Kerr modes with hopping on an infinite two-leg ladder

The a are boson annihilation operators, with no limit on the numbers n = a†a. H is the sum of h over all shifts of the site numbers by multiples of 2. Enclose the ground-state energy per cell, e₀, for
  (a) h = a₁†²a₁² + a₂†²a₂² − (3a₂†a₁ + 2a₃†a₁ + 6a₁² + 2a₄†a₂ + 6a₂² + h.c.)
  (b) h = −2a₁†a₁ − 2a₂†a₂ + 3a₁†²a₁² + 3a₂†²a₂² − (4a₂†a₁ + 4a₃†a₁ + 12a₁² + 4a₄†a₂ + 12a₂² + h.c.)
  (c) h = −2a₁†a₁ − 2a₂†a₂ + 2a₁†²a₁² + 2a₂†²a₂² − (6a₂†a₁ + 4a₃†a₁ + 3a₁² + 4a₄†a₂ + 3a₂² + h.c.)
  (d) h = a₁†a₁ + a₂†a₂ + 2a₁†²a₁² + 2a₂†²a₂² − (2a₂†a₁ + 6a₃†a₁ + 6a₁² + 6a₄†a₂ + 6a₂² + h.c.)

(a) With |A|² = A†A, put each term that changes the n's into a square:
  3|a₁ − a₂|² = 3a₁†a₁ + 3a₂†a₂ − (3a₂†a₁ + h.c.)
  2|a₁ − a₃|² = 2a₁†a₁ + 2a₃†a₃ − (2a₃†a₁ + h.c.)
  2|a₂ − a₄|² = 2a₂†a₂ + 2a₄†a₄ − (2a₄†a₂ + h.c.)
  (3/5)|−10 + a₁²|² = 60 + (3/5)a₁†²a₁² − (6a₁² + h.c.)
  (3/5)|−10 + a₂²|² = 60 + (3/5)a₂†²a₂² − (6a₂² + h.c.)
Since a†²a² = n(n − 1), what is left, up to shifts, is −120 and a function of each whole number n:
  (2/5)n₁(n₁ − 1) − 7n₁ ≥ −171/5, at n₁ = 9
  (2/5)n₂(n₂ − 1) − 7n₂ ≥ −171/5, at n₂ = 9
The squares are nonnegative, so adding all this gives e₀ ≥ −942/5 = −188.4.

For an upper bound, take coherent states with α = (3, 3) in every cell, which replace each a and a† by its α. Then ⟨h⟩ = 81 + 81 − 6·9 − 4·9 − 12·9 − 4·9 − 12·9 = −180.

Hence −188.4 ≤ e₀ ≤ −180, a gap of 4.7% of the trial energy's depth below the vacuum (at 0).

(b) Take
  4|a₁ − a₂|² = 4a₁†a₁ + 4a₂†a₂ − (4a₂†a₁ + h.c.)
  4|a₁ − a₃|² = 4a₁†a₁ + 4a₃†a₃ − (4a₃†a₁ + h.c.)
  4|a₂ − a₄|² = 4a₂†a₂ + 4a₄†a₄ − (4a₄†a₂ + h.c.)
  2|−6 + a₁²|² = 72 + 2a₁†²a₁² − (12a₁² + h.c.)
  2|−6 + a₂²|² = 72 + 2a₂†²a₂² − (12a₂² + h.c.)
What is left, up to shifts, is −144 and
  n₁(n₁ − 1) − 14n₁ ≥ −56, at n₁ = 7
  n₂(n₂ − 1) − 14n₂ ≥ −56, at n₂ = 7
So e₀ ≥ −256.

For an upper bound, take coherent states with α = (2.5, 2.5) in every cell. Then ⟨h⟩ = −2·6.25 − 2·6.25 + 3·39.0625 + 3·39.0625 − 8·6.25 − 8·6.25 − 24·6.25 − 8·6.25 − 24·6.25 = −240.625.

Hence −256 ≤ e₀ ≤ −240.625, a gap of 6.4% of the trial energy's depth below the vacuum (at 0).

(c) Take
  6|a₁ − a₂|² = 6a₁†a₁ + 6a₂†a₂ − (6a₂†a₁ + h.c.)
  4|a₁ − a₃|² = 4a₁†a₁ + 4a₃†a₃ − (4a₃†a₁ + h.c.)
  4|a₂ − a₄|² = 4a₂†a₂ + 4a₄†a₄ − (4a₄†a₂ + h.c.)
  (3/5)|−5 + a₁²|² = 15 + (3/5)a₁†²a₁² − (3a₁² + h.c.)
  (3/5)|−5 + a₂²|² = 15 + (3/5)a₂†²a₂² − (3a₂² + h.c.)
What is left, up to shifts, is −30 and
  (7/5)n₁(n₁ − 1) − 16n₁ ≥ −54, at n₁ = 6
  (7/5)n₂(n₂ − 1) − 16n₂ ≥ −54, at n₂ = 6
So e₀ ≥ −138.

For an upper bound, take coherent states with α = (2.4, 2.4) in every cell. Then ⟨h⟩ = −2·5.76 − 2·5.76 + 2·33.1776 + 2·33.1776 − 12·5.76 − 8·5.76 − 6·5.76 − 8·5.76 − 6·5.76 = −120.7296.

Hence −138 ≤ e₀ ≤ −120.7296, a gap of 14% of the trial energy's depth below the vacuum (at 0).

(d) Take
  2|a₁ − a₂|² = 2a₁†a₁ + 2a₂†a₂ − (2a₂†a₁ + h.c.)
  6|a₁ − a₃|² = 6a₁†a₁ + 6a₃†a₃ − (6a₃†a₁ + h.c.)
  6|a₂ − a₄|² = 6a₂†a₂ + 6a₄†a₄ − (6a₄†a₂ + h.c.)
  |−6 + a₁²|² = 36 + a₁†²a₁² − (6a₁² + h.c.)
  |−6 + a₂²|² = 36 + a₂†²a₂² − (6a₂² + h.c.)
What is left, up to shifts, is −72 and
  n₁(n₁ − 1) − 13n₁ ≥ −49, at n₁ = 7
  n₂(n₂ − 1) − 13n₂ ≥ −49, at n₂ = 7
So e₀ ≥ −170.

For an upper bound, take coherent states with α = (2.5, 2.5) in every cell. Then ⟨h⟩ = 6.25 + 6.25 + 2·39.0625 + 2·39.0625 − 4·6.25 − 12·6.25 − 12·6.25 − 12·6.25 − 12·6.25 = −156.25.

Hence −170 ≤ e₀ ≤ −156.25, a gap of 8.8% of the trial energy's depth below the vacuum (at 0).